Diffusion coefficient of a generalized exclusion process with up to 3 particles a site

Each site of an infinite chain holds 0 to 3 particles. Strings of adjacent sites change at these rates:
10 ⇌ 01: 2 both ways
11 ⇌ 02: 3/2 forward, 3 back
12 ⇌ 03: 4 forward, 1 back
20 ⇌ 11: 3 forward, 3/2 back
21 ⇌ 12: 4 both ways
22 ⇌ 13: 16 forward, 2 back
30 ⇌ 21: 1 forward, 4 back
31 ⇌ 22: 2 forward, 16 back
32 ⇌ 23: 3 both ways
In equilibrium the sites are independent, and 0, 1, 2, 3 have probabilities 8/15, 4/15, 1/15, 2/15. Particles are conserved, so there is no gap: if nothing else is conserved, hydrodynamics predicts that a wave of small wave number k relaxes at the rate Dk². Bound the Green–Kubo coefficient D.

Bounds are rounded outwards (lower ones down, upper ones up). Percentages come from the printed bounds, and the one after “at least” is rounded down.

The density is 4/5, and the particle number's variance per site is χ = 82/75. By the Varadhan–Spohn formula, Dχ is the infimum of ΣPc(d + δG)². The sum is over the forward moves, of probability P, rate c and particle displacement d, and δG is the change in any weighted count G of local patterns. G = 0 gives Dχ ≤ (32/225)(2) + (16/225)(3/2) + (4/225)(4) + (8/225)(3) + (4/225)(4) + (1/225)(16) + (16/225) + (8/225)(2) + (2/225)(3) = 22/25, so D ≤ 33/41.

Upper bounds. Let N count a pattern, with * for any site. Scaling one count optimally removes b²/A, where b = ΣPc·d·δG and A = ΣPc·δG². For G = N(13) − N(31), the flux Pc, in units of 1/50625, splits by (d, δG) as (1, −2): 160, (1, −1): 4528, (1, 0): 29750, (1, 1): 9856, (1, 2): 256. The distinct gains from a pattern of up to 2 sites that contains no 0, alone or less its mirror image:
G | b | A | D ≤
N(12) | −8/1125 | 0.2524 | 0.8047
N(13) | 184/3375 | 712/3375 | 0.7920
N(23) | 88/3375 | 832/10125 | 0.7974
N(12) − N(21) | −16/1125 | 848/1875 | 0.8045
N(13) − N(31) | 368/3375 | 0.3170 | 0.7706
N(23) − N(32) | 176/3375 | 0.1950 | 0.7922
Together, N(13) − N(31) and N(23) − N(32) have A = [[16048,−5328], [−5328,9872]]/50625 and b = (368/3375, 176/3375). The weights −A⁻¹b = (−0.527, −0.552) remove b·A⁻¹b, and give D ≤ 0.7260.

Lower bounds. Take other reversible rates a, of either sign, on the same moves, such that forward minus backward rates in a window equal h(window less its last site) − h(window less its first). Then ΣPa·δG = 0 for every G, and Cauchy–Schwarz gives Dχ ≥ (ΣPad)²/Σ(Pa²/c).
With each rule padded to 2 sites, take a = 9 for 10→01, 8 for 11→02, 40 for 12→03, 16 for 20→11, 47 for 21→12, 8 for 22→13, 10 for 30→21, 1 for 31→22, −6 for 32→23. Then h = 9[1] + 16[2] + 10[3], where brackets test a pattern. So Dχ ≥ (352/75)²/(24307/675), and D ≥ 0.5594.

Optimizing over all patterns, or all such rates, within a window:
sites | independent choices of a | D ≥ | D ≤ | seconds
2 | 3 | 0.5595 | 0.7258 | <0.01
3 | 3 | 0.5595 | 0.7153 | 0.05
4 | 24 | 0.6797 | 0.7129 | 1
5 | 78 | 0.6853 | – | 1

So 0.6853 ≤ D ≤ 0.7129, a width of 3.9% of the upper bound. The uncorrelated estimate G = 0 is too high by at least 12%. With the same rates at other densities (a on 4 sites, G on 3):
density | bound from G = 0 | D ≥ | D ≤
348/6167 | 1.870 | 1.867 | 1.869
48/257 | 1.436 | 1.411 | 1.417
192/83 | 0.8005 | 0.7059 | 0.7302
4572/1583 | 1.376 | 1.359 | 1.363